Is there a gap in a qubit chain with the moves 0011 ↔ 0101 ↔ 1001 and 0110 ↔ 1010 ↔ 1100?

Each site of an infinite chain has the states |0⟩, |1⟩, and H = Σhᵢ, where hᵢ acts on 4 consecutive sites as P₁ + P₂ + 2P₃, with orthogonal projectors on
P₁: |0011⟩ − 2|0101⟩ + |1001⟩
P₂: 2|0110⟩ − |1010⟩ − |1100⟩
P₃: the span of |0100⟩, |1000⟩, |1101⟩
Bound Δ, the infimum of the positive spectrum over all finite defects and domain walls between zero-energy states.

All bounds are rounded outwards (lower ones down, upper ones up). The percentage width comes from the printed bounds, as does the percentage after “at least”, which is rounded down.

The moves conserve the count N(1). Up to period 3, the repeating patterns on which no term acts are 0 and 1.

Upper bounds. H maps a finite defect in such patterns only to other shapes and positions of it, and any positive level among these is at least Δ (z is the Bloch phase per step, tried at ±1). A search of hundreds of defects for low levels gave these examples:
- …000 11 000…, …000 101 000… and …000 1001 000… form a closed class, which travels in steps of 1. On it 6H = [[18−2z−2z⁻¹,−4+z⁻¹,1], [−4+z,29,−2], [1,−2,37]]. At z = 1 the lowest level is (17 − √65)/4 ≤ 2.235.
- …111 0 111… cannot move. On it H = 2.
- …111 00 111…, …111 010 111… and …111 0110 111… form a closed class, which travels in steps of 1. On it 6H = [[3+z+z⁻¹,−1−2z⁻¹,−2], [−1−2z,17,−2], [−2,−2,28]]. At z = −1 the lowest level is at most 0.134594, a root of 9x³ − 69x² + 128x − 16.

On 5 sites, h₁+h₂ splits the strings on which it acts into connected classes. Those with the lowest nonzero levels are:
00011 00101 01001 (and 1 more with this spectrum): [[1,−2,1], [−2,4,−2], [1,−2,13]]/6, characteristic polynomial x(3x² − 9x + 5), eigenvalues 0, (9 − √21)/6, (9 + √21)/6
00110 01010 01100 10010 10100 11000: [[5,−4,−2,1,0,0], [−4,5,1,−2,0,0], [−2,1,5,0,−2,−2], [1,−2,0,1,0,0], [0,0,−2,0,13,1], [0,0,−2,0,1,13]]/6, characteristic polynomial x(x − 2)(27x⁴ − 135x³ + 210x² − 108x + 14), eigenvalues 0, 0.194, 0.638, 1.69, 2, …
00111 01011 01101 10011 10101 11001: [[1,−2,0,1,0,0], [−2,4,0,−2,0,0], [0,0,16,0,−2,−2], [1,−2,0,2,−2,1], [0,0,−2,−2,5,−1], [0,0,−2,1,−1,2]]/6, characteristic polynomial x²(54x⁴ − 270x³ + 411x² − 225x + 32), eigenvalues 0 (×2), 0.216, 0.847, 1.17, 2.76

On 7 sites, h₁+h₂+h₃+h₄ has these classes:
0000011 0000101 0001001: [[1,−2,1], [−2,4,−2], [1,−2,13]]/6, characteristic polynomial x(3x² − 9x + 5), eigenvalues 0, (9 − √21)/6, (9 + √21)/6
0000100 (and 11 more with this spectrum): 2
the 12 strings connected to 0000110: eigenvalues 0.137, 0.627, 1.48, 2.01, …
the 15 strings connected to 0000111: eigenvalues 0, 0.723, 0.734, 1.25, 2, …
0001000 (and 6 more with this spectrum): 4
the 20 strings connected to 0001110: eigenvalues 0.0267, 0.188, 0.538, 0.713, …
the 20 strings connected to 0001111: eigenvalues 0, 0.251, 0.540, 0.696, 0.739, …
the 15 strings connected to 0011110: eigenvalues 0, 0.00900, 0.117, 0.131, 0.262, …
the 12 strings connected to 0011111: eigenvalues 0, 0.00409, 0.155, 0.304, 0.522, …
1110110 1111010 1111100: [[16,−2,−2], [−2,13,1], [−2,1,1]]/6, characteristic polynomial (x − 2)(3x² − 9x + 1), eigenvalues (9 − √69)/6, 2, (9 + √69)/6

Lower bounds. Let εₘ be the least nonzero level of m consecutive terms with open ends. Terms more than 3 apart commute, so their products are ≥ 0, and ‖h‖ ≤ 2. Squaring the block and adding its translates, as Knabe did, then gives Δ ≥ (mεₘ − 3² × 2)/(m − 3), which no length below makes positive. More flexibly, a semidefinite program makes Σᵢⱼhᵢhⱼ/(m − |i − j|) − γΣhᵢ/m + Y⊗1 − 1⊗Y ≥ 0 on the block, where Y acts on the excited states of m − 1 terms, within each class of strings that they connect. Over all translates Y cancels and only distant products are missing, so H² ≥ γH and Δ ≥ γ.
m | largest matrix | εₘ ≥ | in the class of | unknowns in Y | γ | seconds
4 | 20 | 0.00409 | 0011111 | 191 | fails (≈ −0.16) | 0.1
5 | 35 | 0.00419 | 00111111 | 782 | 0.13366 | 0.7
6 | 70 | 0.00420 | 001111111 | 2996 | 0.134593 | 7
7 | 126 | 0.00421 | 0011111111 | – | not run | 0.1
8 | 252 | 0.00421 | 00111111111 | – | not run | 0.4

What mattered at m = 5. Each version of that inequality is limited by a worst block state (uncertified), whose products at distance 0, 1, … add up to about the best γ, in units of its energy. With Y = 0 it has ≈0, 6, 24, 4, 66% of its energy on successive terms, whereas Y forces equal shares.
version | % of its energy in the leading parts of h | products by distance | γ
Y = 0 | P₂: 71, P₃: 29, the rest: <1 | 1.284, 0.089, −1.533, −0.675, 0.0003 | none
no products beyond distance 3 | P₂: 62, P₃: 23, P₁: 15 | 1.2243, −0.6418, −0.4849, −0.0259 | 0.0717
full | P₂: 76, P₃: 19, P₁: 5 | 1.188, −0.779, −0.519, 0.235, 0.009 | 0.13366

So 0.134593 ≤ Δ ≤ 0.134594, a width of under 0.001% of the upper bound. The level ε₈ ≤ 0.00422, with 32, 22, 39, 6, 1, <1, ≈0, ≈0% of its energy on successive terms, lies at least 96% below Δ: the ends put it inside the bulk gap.